Weighted clusters for the spin-1/2 XXZ model on the body-centred cubic lattice, Δ = 3

Spins 1/2 sit on the infinite body-centred cubic lattice. Its 3D cell has one site (A), and A(1,0,0) is A shifted by (1,0,0) cells. Each cell's four bonds are equivalent, with J = 1: A–A(1,0,0), A–A(0,1,0), A–A(0,0,1), A–A(1,1,1).
H = Σ J (SˣᵢSˣⱼ + SʸᵢSʸⱼ + Δ SᶻᵢSᶻⱼ) counts each bond once, with Δ = 3 and ħ = 1. Bound the ground-state energy per site, e.

Bounds are rounded outwards (lower ones down, upper ones up). Gaps and percentages come from the printed numbers.

Let t be the mean of ⟨SˣSˣ + SʸSʸ⟩ over the bonds and z that of ⟨SᶻSᶻ⟩ over the bonds. Then e = 4t + 12z. One bond splits by its total Sᶻ, with levels −1.25, −0.25, 0.75. Term by term, e ≥ −4 × 1.25 = −5.0000.

Any state bounds e from above. These repeat a unit along the given cell vectors, perhaps with commuting or disjoint gates on top, so that interval arithmetic can evaluate them on the infinite lattice.
optimized unit | repeated by | e ≤
two unentangled spins | (1,1,0) (1,0,1) (0,1,1) | −3 + 10⁻⁶
two spins with 8 commuting gates exp(−iθSᶻSᶻ), one a bond, in local axes | (1,1,0) (1,0,1) (0,1,1) | −3.0471
one 16-site cluster | (2,2,0) (2,0,2) (0,2,2) | −3.0230
one 16-site cluster joined by four 4-site gates | (2,2,0) (2,0,2) (0,2,2) | −3.0344

For Anderson's cluster bound, spread one cell's total couplings, 4 for t and 12 for z, over the matching terms in a cluster, to make an operator W. Averaged over its symmetry copies, ⟨W⟩ = e in the ground state, so e ≥ λ for its lowest eigenvalue λ. The weights can be tuned, and other terms added with weights that cancel over equivalent places, since neither changes that average. These are six of 43 clusters tried with tuned weights, each the best trade-off of bound and simplicity in its size range, except II, picked as a weaker contrast:
I, A with four of its eight neighbours: A, A(−1,0,0), A(0,−1,0), A(0,0,−1), A(1,1,1)
II, a bond with two of its 14 neighbours and two further sites: A, A(1,0,0), A(−1,0,0), A(2,0,0), A(−2,0,0), A(3,0,0)
III, A with six of its eight neighbours: A, A(0,−1,0), A(0,0,−1), A(1,1,1), A(0,1,0), A(0,0,1), A(−1,−1,−1)
IV, A with its eight neighbours: A, A(1,0,0), A(−1,0,0), A(0,1,0), A(0,−1,0), A(0,0,1), A(0,0,−1), A(1,1,1), A(−1,−1,−1)
V, a bond with ten of its 14 neighbours: A, A(1,0,0), A(0,−1,0), A(0,0,−1), A(1,1,1), A(1,1,0), A(1,0,1), A(0,−1,−1), A(2,0,0), A(0,1,0), A(0,0,1), A(−1,−1,−1)
VI, a bond with twelve of its 14 neighbours: A, A(1,0,0), A(0,−1,0), A(0,0,−1), A(1,1,0), A(1,0,1), A(0,−1,−1), A(1,1,1), A(0,1,0), A(0,0,1), A(1,−1,0), A(1,0,−1), A(−1,−1,−1), A(2,1,1)

The table has certified lower bounds on e, with the number of free weights in brackets. The gap is from a row's best bound to the best trial state's energy, relative to that energy's magnitude, 3.0471.
cluster | sites | bonds | equal weights | tuned weights | added pair terms | added four-site terms | gap | seconds
I | 5 | 4 | −3.2123 | none free | none free | none free | 5.4% | <0.1
II | 6 | 5 | −3.5287 | −3.3969 (4) | −3.3969 (8) | −3.3969 (30) | 11% | 0.3
III | 7 | 6 | −3.1300 | none free | none free | none free | 2.7% | 0.1
IV | 9 | 8 | −3.0936 | none free | none free | none free | 1.5% | 0.4
V | 12 | 20 | −3.1185 | −3.0698 (12) | −3.0581 (30) | not run | 0.36% | 5
VI | 14 | 25 | −3.1103 | −3.0579 (8) | −3.0577 (18) | not run | 0.35% | 8
On VI, tuned weights close 83% of the gap from −3.1103 and added pair terms 0.32%. The 5 sites of I beat the 6 of II by 0.1846.

Number the sites of V from 1 to 12. Each row's terms share its weight evenly.
for | terms | equal weight | mean in a ground state of that W | tuned weight
t | 1–2 | 0.2 | −0.035 | 0.3
t | 1–3, 1–4, 1–5 | 0.6 | −0.044 | 1.04
t | 1–10, 1–11, 1–12 | 0.6 | −0.049 | 1.1
t | 2–6, 2–7, 2–8 | 0.6 | −0.048 | 0.85
t | 2–9 | 0.2 | −0.084 | 0.39
t | 3–7, 3–8, 4–6, 4–8, 5–6, 5–7 | 1.2 | −0.067 | 0.19
t | 6–10, 7–11, 8–12 | 0.6 | −0.083 | 0.13
z | 1–2 | 0.6 | −0.237 | 6.94
z | 1–3, 1–4, 1–5 | 1.8 | −0.240 | 2.78
z | 1–10, 1–11, 1–12 | 1.8 | −0.241 | 1.95
z | 2–6, 2–7, 2–8 | 1.8 | −0.236 | 4.32
z | 2–9 | 0.6 | −0.246 | 0.02
z | 3–7, 3–8, 4–6, 4–8, 5–6, 5–7 | 3.6 | −0.240 | −2.36
z | 6–10, 7–11, 8–12 | 1.8 | −0.243 | −1.65
Equal weights let t be −0.084 on 2–9 but −0.035 on the equivalent 1–2. Tuning gives these two terms the weights 0.39 and 0.30, and both means become −0.036 in a mixture of the tuned W's lowest states. For total Sᶻ = 0, 1, 2, 3, 4, W's lowest levels are −3.0483, −3.0697, −3.0595, −3.0601, −3.0686, and no other sector goes below the least of them. With these rounded weights, interval Cholesky factorization proves W ≥ −3.0698, so e ≥ −3.0698.

That optimum still tells apart operators that the lattice makes equivalent. Added terms equalize the set below, the best of up to four tried, using two of the 18 further free weights.
added terms | mean beforehand | weight
Sᶻ₁Sᶻ₆, Sᶻ₁Sᶻ₇, Sᶻ₁Sᶻ₈ | 0.241 | −5.5
Sᶻ₂Sᶻ₅, Sᶻ₂Sᶻ₃, Sᶻ₂Sᶻ₄ | 0.244 | 4
Sᶻ₃Sᶻ₁₁, Sᶻ₄Sᶻ₁₀, Sᶻ₅Sᶻ₁₀, Sᶻ₅Sᶻ₁₁, Sᶻ₃Sᶻ₁₂, Sᶻ₄Sᶻ₁₂ | 0.244 | 1.5
The 14 earlier weights are now 0.4, 1.6, 1.7, 0, 0, 0.1, 0.2, 4.7, 7.7, 4.9, −0.5, 0, −1.7, −3.1. With this rounding, W ≥ −3.0586, so e ≥ −3.0586, a gain of 0.0112. The table's −3.0581 comes from a separate certificate, with all 30 free weights tuned to seven decimals.

The best lower bound is the table's entry for VI with added pair terms, whose certificate isn't printed. So −3.0577 ≤ e ≤ −3.0471, which is 0.0471 to 0.0577 below the unentangled state's −3. Quantum Monte Carlo on 1000 sites at temperature 1/40 gives an uncertified −3.0474 ± 0.0006.
uncertified mean | optimum of cluster VI | best trial state | difference × coefficient in e
t | −0.0299 | −0.0234 | 0.0260
z | −0.2448 | −0.2461 | −0.0156
The last column adds up to 0.0104, which differs from cluster VI's gap of 0.0106 owing to rounding.

Retuning cluster V, without added terms, at other values of Δ gives these bounds, beside its uncertified means:
Δ | e ≥ | t | z
0 | −1.1073 | −0.28 | −0.03
1 | −1.2858 | −0.26 | −0.06
2 | −2.1108 | −0.06 | −0.23
4 | −4.0514 | −0.03 | −0.25
5 | −5.0408 | −0.02 | −0.25
7 | −7.0289 | −0.01 | −0.25
Used as a trial state at another Δ, the original ground state has energy e + (4z)(Δ − 3), which can't be below that row's bound. Since e ≤ −3.0471, Δ = 2 gives z ≤ (−2.1108 + 3.0471)/(−4) ≤ −0.234.